Gap of a valence-bond solid of spins 2, 3/2 and 5/2

An infinite chain repeats the sites A, B, C, of spins 2, 3/2, 5/2. H = Σhᵢ has P(7/2) on AB, P(3) + P(4) on BC and 3P(5/2) + 3P(7/2) + 3P(9/2) on CA, where P(J) projects two neighbours on total spin J. Bound the bulk gap Δ.

All bounds are rounded outwards (lower ones down, upper ones up). The percentage width comes from the printed bounds, as does the percentage after “at least”, which is rounded down.

The ground state Ω has n = 1, 2, 3 spin-½ singlets on AB, BC, CA, which caps J at 5/2, 2, 3/2, and is unique by the AKLT argument. With x = Sᵢ·Sᵢ₊₁:
AB: J = 1/2, 3/2, 5/2, 7/2 has x = −9/2, −3, −1/2, 3, so h = (2x + 9)(x + 3)(2x + 1)/630
BC: J = 1, 2, 3, 4 has x = −21/4, −13/4, −1/4, 15/4, so h = −(4x + 21)(4x + 13)(x − 5)/1260
CA: J = 1/2, 3/2, 5/2, 7/2, 9/2 has x = −7, −11/2, −3, 1/2, 5, so h = (x + 7)(2x + 11)(6x² − 41x + 75)/1680

Upper bounds. The single mode ΣuᵢSᵢᶻΩ is orthogonal to Ω. Sᵢᶻ raises a bond's total spin J by at most 1, so the bond costs K|uᵢ − uᵢ₊₁|², with K the product of the top J's probability, the mean squared matrix element and the first penalty. Correlations are ⟨SᵢᶻSⱼᶻ⟩ = (Sᵢ+1)(Sⱼ+1)/3 times −n/(n+2) for each bond between.
bond | J: probability | squared element | K | −n/(n+2)
AB | 1/2: 1/4, 3/2: 2/5, 5/2: 7/20 | 5/2 → 7/2: 8/21 | 2/15 | −1/3
BC | 1: 9/16, 2: 7/16 | 2 → 3: 32/45 | 14/45 | −1/2
CA | 1/2: 8/15, 3/2: 7/15 | 3/2 → 5/2: 6/5 | 42/25 | −3/5
For uᵢ = (−1)ⁱ a cell has energy 1912/225 and squared norm 200/9, so Δ ≤ 239/625. Multiplying uᵢ by 1, 5, 0 on A, B, C changes these to 3208/225 and 757/12, so Δ ≤ 0.227. Optimizing a plane wave that alters Ω's matrix-product tensors on 1, 2, 3 sites (17, 72, 372 parameters, 0.5 s) gives Δ ≤ 0.226, 0.193, 0.188 at a phase per cell of π. On 2 sites, waves with Sᶻ = 0, 1, 2 give 0.193, 0.193, 0.526.

On three sites the penalized spins of the two bonds overlap by 6j symbols. The lowest sectors of h₁ + h₂ with several states in which both bonds can be penalized:
sites | total spin | bond spins | overlaps | least nonzero level
ABC | 1 | 7/2 × 3 | [[1/√105]] | 105E² − 210E + 104 = 0, E = 0.9024
ABC | 2 | 7/2 × 3,4 | [[3√42/70,√10/70]] | (E − 1)(1225E² − 2450E + 1128) = 0, E = (35 − √97)/35
ABC | 3 | 7/2 × 3,4 | [[3√35/35,1/7]] | (E − 1)(245E² − 490E + 177) = 0, E = (35 − 2√85)/35
ABC | 4 | 7/2 × 3,4 | [[√231/21,√5/7]] | (E − 1)(147E² − 294E + 55) = 0, E = (21 − 2√69)/21
BCA | 1 | 3 × 5/2 | [[√3/5]] | 25E² − 100E + 66 = 0, E = (10 − √34)/5
BCA | 2 | 3,4 × 5/2,7/2 | [[13√14/70,3√42/70], [3√30/70,√10/70]] | 875E⁴ − 7000E³ + 17630E² − 14520E + 3024 = 0, E = 0.3130
BCA | 3 | 3,4 × 5/2,7/2,9/2 | [[11√42/140,13√105/210,√210/84], [3√30/28,5√3/42,√6/84]] | (E − 3)(E − 4)(1225E² − 4900E + 3384) = 0, E = (70 − 2√379)/35
BCA | 4 | 3,4 × 5/2,7/2,9/2 | [[−√210/28,19√21/126,√330/36], [5√22/28,√55/14,1/√56]] | 3
CAB | 1 | 5/2 × 7/2 | [[1/√35]] | 35E² − 140E + 102 = 0, E = (70 − √1330)/35
CAB | 2 | 5/2,7/2 × 7/2 | [[9√3/35], [4/35]] | (E − 3)(175E² − 700E + 414) = 0, E = (70 − √2002)/35
CAB | 3 | 5/2,7/2,9/2 × 7/2 | [[9√30/70], [4√3/21], [√6/42]] | (E − 3)²(245E² − 980E + 288) = 0, E = (70 − 2√865)/35
CAB | 4 | 5/2,7/2,9/2 × 7/2 | [[√110/14], [4√11/21], [√70/42]] | 3
CAB | 5 | 7/2,9/2 × 7/2 | [[4√21/21], [√105/21]] | 3
Over all sectors, listed or not, the nonzero levels are at least 0.2088 on ABC; 0.313 on BCA; 0.3193 on CAB. As H² ≥ Σ(hᵢ + hᵢ₊₁)² − Σhᵢ², and h² is at most its largest weight times h, H² ≥ γH holds with γ, set by CA, equal to 0.313 + 0.3193 − 3, which is not positive.

Lower bounds. Let εₘ be the least nonzero level of m consecutive terms with open ends. Terms more than 1 apart commute, so their products are ≥ 0, and ‖h‖ ≤ 3. Squaring the block and adding its translates, as Knabe did, then gives Δ ≥ (mεₘ − 3)/(m − 1), which no length below makes positive. More flexibly, a semidefinite program makes Σᵢⱼhᵢhⱼ/(m − |i − j|) − γΣhᵢ/m + Y⊗1 − 1⊗Y ≥ 0 on the block, where Y acts on the excited states of m − 1 terms, within each total spin. Over all translates Y cancels and only distant products are missing, so H² ≥ γH and Δ ≥ γ.
m | largest matrix | εₘ ≥ | its total spin and sites | unknowns in Y | γ | seconds
2 | 4 | 0.2088 | 4, ABC | 6 | fails (≈ −0.76) | 0.05
3 | 17 | 0.2284 | 2, ABCA | 87 | 0.0347 | 0.3
4 | 72 | 0.2156 | 7/2, ABCAB | 1456 | 0.170 | 3
5 | 262 | 0.2169 | 3, ABCABC | – | not run | 0.6

What mattered at m = 4. Each version of that inequality is limited by a worst block state (uncertified), whose products at distance 0, 1, … add up to about the best γ, in units of its energy. With Y = 0 it has 7, 32, 49, 12% of its energy on successive terms, whereas Y forces equal shares, on average over where the block starts.
version | % of its energy in the leading parts of h | products by distance | γ
Y = 0 | BC(3): 45, AB(7/2): 32, CA(5/2): 18, BC(4): 3, the rest: 2 | 1.384, −1.583, 0.125, 0.001 | none
no products beyond distance 1 | BC(3): 38, AB(7/2): 37, CA(5/2): 20, BC(4): 3, the rest: 2 | 1.441, −1.574 | none
full | BC(3): 44, AB(7/2): 38, CA(5/2): 15, BC(4): 2, the rest: 1 | 1.318, −1.292, 0.139, 0.005 | 0.170

So 0.170 ≤ Δ ≤ 0.188, a width of 9.6% of the upper bound. The bound from the best explicit u above is too high by at least 20%.